Two bosons and an impurity in a one-dimensional trap

Two identical bosons A of mass 1 and an atom B of mass 4 move on a continuous line, each in a harmonic trap with ħ = ω = 1. Pairs repel by gδ(x − x′), with g(AA) = 1 and g(AB) = 2. E is the third level of odd parity of the internal motion, without the centre of mass's ½.

Bounds are rounded outwards (lower ones down, upper ones up). Gaps come from the printed numbers.

In mass-scaled coordinates this is a plane oscillator, where a pair of reduced mass μ makes a δ line of strength γ = g√μ: 1√(1/2) = 0.70711 for AA and 2√(4/5) = 1.7889 for AB. Each ordering fills a wedge of angle φ, with cos²φ = (1/2) × (4/5)/1² = 2/5 (50.768°) for AAB and cos²φ = (4/5) × (4/5)/4² = 1/25 (78.463°) for ABA. Free levels are 2, 4, 4, 6, 6, 6, 8, 8, …, and hard cores on all three pairs give 3 + 180°/50.768° in AAB, so 4 ≤ E ≤ 6.546.

In the free states with (3, 0) and (1, 2) quanta along and across AA, √π V = 0.70711 × [[1, 0], [0, 1/2]] + 2 × 1.7889 × [[7/25, 0], [0, 14/25]] ≈ [[1.709, 0], [0, 2.357]], with eigenvalues 1.709 and 2.357, so first order estimates 4 + 2.357/√π = 5.330.

Weinstein weakens each line by letting it act on only n Hermite modes. With G their free resolvent, each negative eigenvalue of 1/γ + G(ε) is a level lifted above ε. Take ε = 4.5 and the mode x exp(−x²/2), which leaves 3 for the motion across. On one line G = Γ(−1.25)/2Γ(−0.75) = −0.4056. Between lines whose directions differ by θ, √π G = Σⱼ C(2j, j) 4⁻ʲ cos²ʲ⁻¹θ (cos²θ − 2j sin²θ)/(2j + 2 − ε):
AA and AB, θ = 50.768°: √(2/5) × [−1/2.5 + (2/5)/0.5 − (3/10)/1.5 − (4/25)/3.5 − (77/1000)/5.5 + …], so the whole series gives G = 0.0475
AB and the other AB, θ = 180° − 78.463°: −√(1/25) × [−1/2.5 + (47/50)/0.5 − (57/1000)/1.5 − 0.00286/3.5 − 0.000134/5.5 + …], so G = −0.1626.
On AA and the normalized sum of the AB modes (whose coupling to AA gains √2), 1/γ + G = [[1.4142 − 0.4056, 0.0672], [0.0672, 0.5590 − 0.4056 − 0.1626]], with eigenvalues −0.014 and 1.01. Of three free levels under 4.5, two can stay, so E ≥ 4.5. At 4.55, [[1.071, 0.030], [0.030, 0.071]] lifts zero of three, too few.

Rayleigh–Ritz with polynomials in each wedge's polar coordinates gives upper bounds. Gaps are relative to the shift from 4, about 0.848.
n | trial functions | lower | upper | gap | time
1 | hard cores | 4.50 | 6.55 | 242% | 70 ms
2 | 12 | 4.84 | 5.41 | 67% | 80 ms
4 | 40 | 4.84744 | 4.84757 | 0.015% | 90 ms
8 | 84 | 4.847546 | 4.847557 | 0.0013% | 0.13 s
16 | 180 | 4.8475554 | 4.8475570 | 0.00019% | 0.24 s
32 | 288 | 4.84755667 | 4.84755691 | 2.8×10⁻⁵% | 0.65 s
So 4.84755667 ≤ E ≤ 4.84755691. Eight modes give 4.756 without AA (whose trial ⟨V⟩ is 0.089) and 4.306 without AB (whose trial ⟨V⟩ is 0.406).

The same methods enclose the other low levels of this symmetry.
level | free | bounds (lower at n = 8) | all cores hard
lowest | 2 | [2.829079, 2.829107] | 1 + 180°/50.768° ≈ 4.546 in AAB
second | 4 | [4.728926, 4.729005] | 1 + 360°/78.463° ≈ 5.588 in ABA
fourth | 6 | [6.300339, 6.300341] | 3 + 360°/78.463° ≈ 7.588 in ABA
fifth | 6 | [6.66793, 6.66812] | 1 + 360°/50.768° ≈ 8.091 in AAB
sixth | 6 | [6.811123, 6.811147] | 5 + 180°/50.768° ≈ 8.546 in AAB

Scaling all couplings:
g(AA), g(AB) | lower at n = 16 | upper
0.1, 0.2 | 4.1268372 | 4.1268373
0.5, 1 | 4.5269609 | 4.5269614
2, 4 | 5.186538 | 5.186559
10, 20 | 6.104805 | 6.104838